Bounding an observable with 2-RDM conditions: 8 electrons in 6 orbitals of the molecule C=C(Cl)CS with its C4–S bond stretched to 3.95 Å

The molecule C₃H₅ClS (SMILES C=C(Cl)CS, with its heavy atoms numbered from the left), with its C4–S bond stretched from 1.84 to 3.95 Å. Bond lengths in Å: S–H10 1.33. We keep 8 electrons in 6 atom-centred combinations of RHF/6-31G orbitals, and freeze the other 48. They are 1 = s(S), 2 = sp(S→H10), 3 = s(H10), 4 = p(C4→S), 5 = p(S→C4), 6 = p(S).

H = Σ h_pq E_pq + ½ Σ (pq|rs)(E_pq E_rs − δ_qr E_ps), where E_pq = a_p†a_q + b_p†b_q, and a and b annihilate up and down electrons. Our bounds are for this finite model, defined by these rounded integrals, with h_pq = h_qp, (pq|rs) = (qp|rs) = (rs|pq) and all others zero. Repulsion integrals under 2 were replaced by their mean field. All energies are in millihartree.
h11 = −3405, h22 = −3259, h33 = −2589, h44 = −1244, h55 = −2802, h66 = −2962, h12 = −268, h13 = −113, h14 = −5, h15 = −39, h23 = −350, h24 = 3, h25 = −23, h35 = −11, h45 = −39
(11|11) = 550, (11|22) = 468, (11|33) = 283, (11|44) = 139, (11|55) = 427, (11|66) = 456, (22|22) = 583, (22|33) = 412, (22|44) = 139, (22|55) = 424, (22|66) = 452, (33|33) = 802, (33|44) = 127, (33|55) = 295, (33|66) = 310, (44|44) = 540, (44|55) = 163, (44|66) = 138, (55|55) = 410, (55|66) = 385, (66|66) = 459
(12|12) = 66, (13|13) = 8, (15|15) = 81, (16|16) = 90, (23|23) = 13, (25|25) = 38, (26|26) = 42, (35|35) = 3, (36|36) = 3, (45|45) = 3, (56|56) = 24
(11|12) = −30, (11|13) = 23, (11|15) = −6, (11|23) = −17, (11|25) = −4, (11|45) = −3, (22|12) = 60, (22|23) = 17, (22|25) = 4, (22|45) = −4, (33|12) = 59, (33|13) = −48, (33|23) = 29, (33|25) = 5, (33|34) = −3, (33|35) = −4, (44|14) = −2, (44|15) = 19, (44|25) = 5, (44|35) = 3, (44|45) = −17, (55|12) = 22, (55|13) = 6, (55|15) = 11, (55|25) = 6, (55|35) = 2, (55|45) = −2, (66|12) = 25, (66|13) = 7, (66|15) = 2, (66|25) = 2, (66|45) = −2
(12|13) = −16, (12|15) = −5, (12|23) = 15, (13|23) = −3, (14|15) = −2, (15|25) = 26, (15|35) = 5, (16|26) = 29, (16|36) = 5, (16|56) = 4, (25|35) = 2, (26|36) = 2, (26|56) = 2

We want two-sided bounds on A = m1q3, a charge correlation of s(S) and s(H10), in the lowest singlet. Which conditions matter for it? The variational 2-RDM (two-electron reduced density matrix) lower bound, or bootstrap, is a semidefinite program. Its unknowns are the one- and two-body moments (expectation values), and it minimizes ⟨H⟩ under conditions that the true state meets. The moments that it finds, the minimizer, need not be those of any state. They can be taken real, and averaged over spin rotations and the changes of orbitals' signs that leave H unchanged. We start with the sum rules ⟨N⟩ = 8, ⟨E_pq N⟩ = 8⟨E_pq⟩ and ⟨S²⟩ = 0, and with ⟨O†O⟩ ≥ 0 for every O that removes two electrons (the P condition), adds two (Q) or moves one (G). To bound A, we minimize ⟨A⟩ or ⟨−A⟩ instead, with the ceiling ⟨H⟩ ≤ −14076.05, which is just above the energy of the trial state. At each step we try further conditions, going on to larger ones, up to a limit, if none gains much. We shortlist them by their results, and from that list keep the cheapest that narrows the range at least two thirds as much as the best. Tables also give the gain in the energy bound.

For orbital 1, say, α1 = a1†a1, β1 = b1†b1, α1′ = 1 − α1, n1 = E11, m1 = 2 − n1, q1 = n1 − 1, S1 is its spin, and s1 projects on single occupation. A configuration lists the number of electrons in each orbital. We compare with a trial state, here the lowest singlet eigenvector, at −14076.057. Its main configurations, with their weights rounded down, are 211112 45.9%, 220112 19.5%, 211022 12.4%, 202112 11.3%, 220022 4.4%, 202022 3.7%. Numbers are computed in floating point unless they are called proved. Proved bounds are rounded outwards. Unproved energies and gains can be off by 1 in their last digit, as we round them so that they add up. Working uses the printed numbers, an expectation value given without working uses the unrounded moments, and a 0 may be a small number rounded.

The trial state has ⟨A⟩ = 0.00237. Adding λA to H, made Hermitian, would change its energy by λ⟨A⟩ − ½χλ² to second order, with χ = 0.00522 per hartree. So actual states with a small extra energy g can shift ⟨A⟩ by about √(2χg). P, Q and G bound the energy by −14077.533, which is g = 1.483 below the ceiling, and that suggests a range of ±0.00393. Diagonalizing H + λA for all λ shows that actual singlet states within that g shift it by −0.00355 and +0.00544 at most.

Step 1. The range is −0.00273 to 0.00826, a width of 0.01099. We always look at the end that is further from the trial state's value. Here that is the upper end, the minimizer of ⟨−A⟩. We show a few of the moments, rounded, in units of 10⁻⁴. We mostly pick ones that differ a lot from the trial state's, or that A or a test below depends on.
moment | meaning | trial state | minimizer
m1q3 | holes in s(S) times excess electrons in s(H10) | 24 | 83
S2·S4 | spin correlation of sp(S→H10) and p(C4→S) | −166 | −338
S2·S5 | spin correlation of sp(S→H10) and p(S→C4) | 156 | 324
S4·S6 | spin correlation of p(C4→S) and p(S) | 0 | −12
E31 | an electron from s(S) to s(H10) | −65 | 24
E31n3 | an electron from s(S) to s(H10), times electrons in s(H10) | 202 | 288
E21E31 | electrons from s(S) to sp(S→H10) and from s(S) to s(H10) | 328 | 615
Against the trial state, the minimizer changes the terms of H that move no electrons by +1.05. Among the others, it saves most on moving an electron from s(S) to s(H10) (−2.76), then a pair from s(S) to sp(S→H10) (−1.37), then two electrons from s(S) to sp(S→H10) and s(H10) (−0.92).

In the first two steps we search separately for broken equations ⟨[H, E_pq]⟩ = 0, and may reserve a numbered test for one of them, even if other kinds of test promise more. To find the other numbered tests, we scan thousands of simple inequalities at the minimizer, and pick a few that it breaks, favouring short ones with a large estimated gain.

(1) An eigenstate's energy doesn't change to first order when s(H10) is rotated into s(S), so ⟨[H, E13]⟩ = 0. We write out the commutator's largest terms, with the moments as plain numbers, and add the others last.
⟨[H, E13]⟩ = ⟨−127 E32 + 85 + 48 s3 − 60 E32m2 + 53 E32n3 + 26 E52E35 − 503 E31n3 + …⟩ = −127(0.9626) + 85 + 48(0.6006) − 60(0.425) + 53(0.423) + 26(−0.5642) − 503(0.0288) + 28.09 ≈ −12.57, which is impossible.

Erdahl's T2 condition is ⟨O†O + OO†⟩ ≥ 0 for any sum O of products of a creator followed by two annihilators. The three-body terms cancel.
(2) This tests the spins and occupations of sp(S→H10), p(C4→S) and p(S→C4) with the T2 operators u = b5†a4a5 and v = b2†a2a4, writing (u,v) for ⟨u†v + vu†⟩.
(u,u) = ⟨α4α5β5′ + α4′α5′β5⟩ = ⟨β5 + α4α5 − α4β5 − α5β5⟩ = 5930 + 21 − 3868 − 2082 = 1
(v,v) = ⟨α2β2′α4 + α2′β2α4′⟩ = ⟨β2 − α2β2 + α2α4 − β2α4⟩ = 5484 − 2480 + 2172 − 2397 = 2779
(u,v) = ⟨a2†b5†b2a5⟩ = −216
For O = 15u + v, (O,O) = 225(1) + 2779 + 30(−216) = −3476, which is impossible. The trial state gives 1162.

(3) The spin of p(C4→S) can couple to p(S) only while that holds one electron, and S4·S6 is −¾ in a singlet and ¼ in a triplet. So S4·S6 ≥ −¾ s6.
⟨¾ s6 + S4·S6⟩ = ¾(9) + (−12) = −5.25, which is impossible. The trial state gives 0.

T1 is like T2, but for products of three annihilators. Braces limit O to some orbitals. Three sets in braces give the orbitals for each of O's three factors. Doublet or quartet limits O to that spin. We can ask that a few orbitals have a positive reduced density matrix, with only the electron numbers and spins that the other orbitals can complete. Its higher moments are new unknowns, shared with any other condition on those orbitals. The Brillouin conditions are ⟨[H, E_pq]⟩ = 0, which holds in any eigenstate.
A condition's cost is its number of Lagrange multipliers: one for an equation or inequality, and r(r + 1)/2 for each spin block with r rows, which makes 2034 for P, Q and G.
To search for good orbitals for a type of condition, we estimate the gains of many choices for the end that we look at, solve with up to three of the most promising, and list the best for that end. Other candidates may just take the orbitals of a numbered test. In all we solve with 14 conditions, and list 10. From a long list like this one we also drop some at random, but never the best of all for that end.
condition | cost | energy gain | least ⟨A⟩ | greatest ⟨A⟩ | width
(2) alone | 1 | 0.234 | −0.00208 | 0.00769 | 0.00977
(1) alone | 1 | 0.000 | −0.00260 | 0.00794 | 0.01054
(3) alone | 1 | 0.020 | −0.00272 | 0.00813 | 0.01085
Brillouin conditions | 15 | 0.000 | −0.00246 | 0.00728 | 0.00974
density matrix of {4,6} | 15 | 0.020 | −0.00272 | 0.00813 | 0.01085
T1 on {1,4,5} | 37 | 0.068 | −0.00252 | 0.00782 | 0.01034
density matrix of {2,4,5} | 91 | 0.516 | −0.00142 | 0.00700 | 0.00842
T1 on {2,3}{3,4,5}{3,4,5} | 130 | 0.315 | −0.00207 | 0.00778 | 0.00985
quartet T2 on {1,2,3}†{4,5}{1,2,3,5} | 231 | 0.848 | −0.00094 | 0.00586 | 0.00680
density matrices of {2,3,4}, {2,3,5} and {2,4,5} | 273 | 0.927 | −0.00066 | 0.00610 | 0.00676
The Brillouin conditions close 0% of the energy gap, and 11% of the range. We keep quartet T2 on {1,2,3}†{4,5}{1,2,3,5}.

Step 2. We look at the upper end, the minimizer of ⟨−A⟩. The unit is now 10⁻⁵.
moment | meaning | trial state | minimizer
m1 | holes in s(S) | 428 | 794
m1q3 | holes in s(S) times excess electrons in s(H10) | 237 | 586
S4·S6 | spin correlation of p(C4→S) and p(S) | 0 | −61
S5·S6 | spin correlation of p(S→C4) and p(S) | 0 | 28
E31 | an electron from s(S) to s(H10) | −651 | −30

(4) The spin of p(S→C4) can couple to p(S) only while that holds one electron. So S5·S6 ≤ ¼ s6.
⟨¼ s6 − S5·S6⟩ = ¼(72) − 28 = −10, which is impossible. The trial state gives 0.

(5) W = 3 S4·S6 − 5 S5·S6 vanishes unless p(S) has an unpaired electron. If only orbital 4 has one too, W ≥ −9/4, and if only 5 has, W ≥ −5/4. If both have, W is −½ in the quartet and −3 or 4 in the doublets. So W ≥ −3 s6.
⟨3 s6 + 3 S4·S6 − 5 S5·S6⟩ = 3(72) + 3(−61) − 5(28) = −107, which is impossible. The trial state gives 0.

T2′ extends T2 by letting each of its two squares add its own single annihilators, on any of the same orbitals, to O. The stability condition is ⟨[O†, [H, O]]⟩ ≥ 0 for every combination O of the E_pq, which keeps N and S and so can't lower the energy.
We solve with 16 conditions, and list 10.
condition | cost | energy gain | least ⟨A⟩ | greatest ⟨A⟩ | width
(5) alone | 1 | 0.010 | −0.00089 | 0.00583 | 0.00672
Brillouin conditions | 15 | 0.005 | −0.00063 | 0.00518 | 0.00581
density matrix of {5,6} | 15 | 0.010 | −0.00091 | 0.00584 | 0.00675
(4) for every choice of orbitals | 30 | 0.010 | −0.00091 | 0.00584 | 0.00675
density matrix of {4,5,6} | 91 | 0.016 | −0.00088 | 0.00578 | 0.00666
T1 on {1,4}{1,4,6}{1,2,4,5} | 281 | 0.033 | −0.00087 | 0.00562 | 0.00649
quartet T2 on {1,2,5}†{1,3,4,5}{2,3,4,5} | 465 | 0.193 | −0.00026 | 0.00542 | 0.00568
density matrix of {1,2,3,5} | 507 | 0.423 | 0.00104 | 0.00418 | 0.00314
T2′ on {3,4,5} | 606 | 0.018 | −0.00093 | 0.00581 | 0.00674
stability condition | 666 | 0.000 | −0.00094 | 0.00586 | 0.00680
We keep the density matrix of {1,2,3,5}.

For comparison, we add whole conditions to P, Q and G in place of ours.
condition | cost | energy gap | width | width with the Brillouin conditions too
all of T1 | 2695 | 0.452 | 0.00535 | 0.00452
all of T2′ | 30201 | 0.014 | 0.00096 | 0.00073

For the conditions that we kept, the Lagrange multipliers write A and −A as constants plus terms with nonnegative expectation values (sum-of-squares certificates, too long to print). Rounding them and the trial state, checking in exact arithmetic and rounding the result outwards proves 0.00103 ≤ ⟨A⟩ ≤ 0.00418.